Zero-point isotope shift between ⁸⁵Rb¹⁴N and ⁸⁷Rb¹⁴N

The ³Σ⁻ state of ⁸⁵Rb¹⁴N, not rotating and with electron spin ignored, is modelled in cm⁻¹ on the whole line by

H = −2.370028 d²/dx² + V, V = 6500y² + 100y³ + 200y⁴ − 300y⁵, y = 1 − e⁻ˣ < 1.

Here x = 1.3(r − 2.775) for a bond length r in Å, and the reduced mass 12.0207 u gives the kinetic coefficient K = 2.370028. V was fitted to B3LYP/def2-TZVPP energies from 2.42 to 3.47 Å (rms error 3 cm⁻¹ about its unrounded minimum) and made to keep a single well outside that range; the rounded numbers define H.

For ⁸⁷Rb¹⁴N (reduced mass 12.05994 u) V is the same and K = 2.362316. With E(K) the lowest eigenvalue, bound Δ = E(2.370028) − E(2.362316), and the rms spread of r in ⁸⁵Rb¹⁴N. All claims are about this model, not about experiment.

Bounds, including derived ones and any figure marked "at least", are rounded outwards (lower ones down, upper ones up). Percentages of Δ come from the printed bounds, and ⟨V⟩ is the printed upper bound less the kinetic energy.

Sturm's theorem gives V ≥ 6497(y + 9×10⁻⁵)² − 0.04, a Morse curve, so at each K used below

E(K) ≥ 1.00009√(6497K) − K/4 − 0.04.

This is 123.467 for ⁸⁵Rb¹⁴N and 123.267 for ⁸⁷Rb¹⁴N. The state exp(−px − be⁻ˣ) has kinetic energy Kp/2. For ⁸⁵Rb¹⁴N, p = 51.91 and b = 52.4 give 61.514077 and ⟨V⟩ ≈ 62.075518, so E ≤ 123.589595, with energy variance 0.02984. For ⁸⁷Rb¹⁴N, p = 52.01 and b = 52.5 give 61.432028 and ⟨V⟩ ≈ 61.957176, so E ≤ 123.389204, with energy variance 0.02863. From V ≥ 6490y², the next levels are at least 366.7 and 366.1. Temple's inequality subtracts 0.02984/243.11 and 0.02863/242.71, leaving the lower bounds 123.589471 and 123.389085.

Subtracting gives 0.07 ≤ Δ ≤ 0.33 with the Morse bound. But H is linear in K, so E(K) is concave, and the slope Δ/0.007712 lies between those of chords reaching a distance h further out on either side, to fictitious masses. Errors in E are then multiplied by 0.007712/h, while curvature costs more as h grows. With h = 0.4, the Morse formula gives E(2.770028) ≥ 133.431 and E(1.962316) ≥ 112.391, so

(133.431 − 123.589595)/0.4 ≤ Δ/0.007712 ≤ (123.389204 − 112.391)/0.4, or 0.189 ≤ Δ ≤ 0.213.

The table repeats this with three grades of bound on E, each also calculated at the fictitious masses. The last multiplies the trial state by a sextic in y (5 ms per mass), which gives [123.5895509, 123.5895510] and [123.3891656, 123.3891657] for the two real ones.

Δ from | Morse | Temple | Temple, 7 functions
subtraction | [0.07, 0.33] | [0.20026, 0.20051] | [0.2003852, 0.2003854]
h = 1 | [0.181, 0.229] | [0.182, 0.229] | [0.182, 0.229]
h = 0.4 | [0.189, 0.213] | [0.192, 0.210] | [0.192, 0.210]
h = 0.09 | [0.187, 0.213] | [0.1983, 0.2026] | [0.1983, 0.2026]
h = 0.02 | [0.152, 0.249] | [0.1997, 0.2011] | [0.1997, 0.2010]
h = 0.005 | [0.01, 0.39] | [0.1998, 0.2010] | [0.20011, 0.20066]

With the Morse bound, chords at h = 0.4 narrow the width from 130% of Δ to 12%. With Temple's, subtraction (0.12% of Δ) beats the best chords (0.60%, at h = 0.005). With 7 functions, subtraction (0.00010% of Δ) beats the best chords (0.27%, at h = 0.005). The table's best ends give 0.2003852 ≤ Δ ≤ 0.2003854 cm⁻¹. The harmonic rule √6500·(√2.370028 − √2.362316) = 0.202102 is too high by at least 0.0017; less the Morse term 0.007712/4 it is 0.200174, too low by at least 0.00021.

The slope dE/dK is ⟨−d²/dx²⟩. Chords to K = 2.370028 ± 0.002, with 11 functions, put it between 25.9567 and 25.9678, so Heisenberg's inequality gives Var x ≥ 1/(4·25.9678). In the other direction, the sum rule Σₙ(Eₙ − E₀)|x₀ₙ|² = 2.370028 gives Var x ≤ 2.370028/(E₁ − E₀). From V ≥ 6490y², E₂ ≥ 605, and Lehmann's method with 10 functions proves E₁ − E₀ ≥ 243.804. Dividing by the scale 1.3 Å⁻¹, the rms spread of r in ⁸⁵Rb¹⁴N lies in [7.547, 7.585] pm. A grid solution has 7.566 pm, with 0.95% of the sum rule beyond n = 1 (both uncertified). The harmonic value 7.5163 pm is too low by at least 0.030 pm.

Gaps and ratios use the printed bounds unless stated. Intermediate decimals and uncertified values are each rounded from full precision.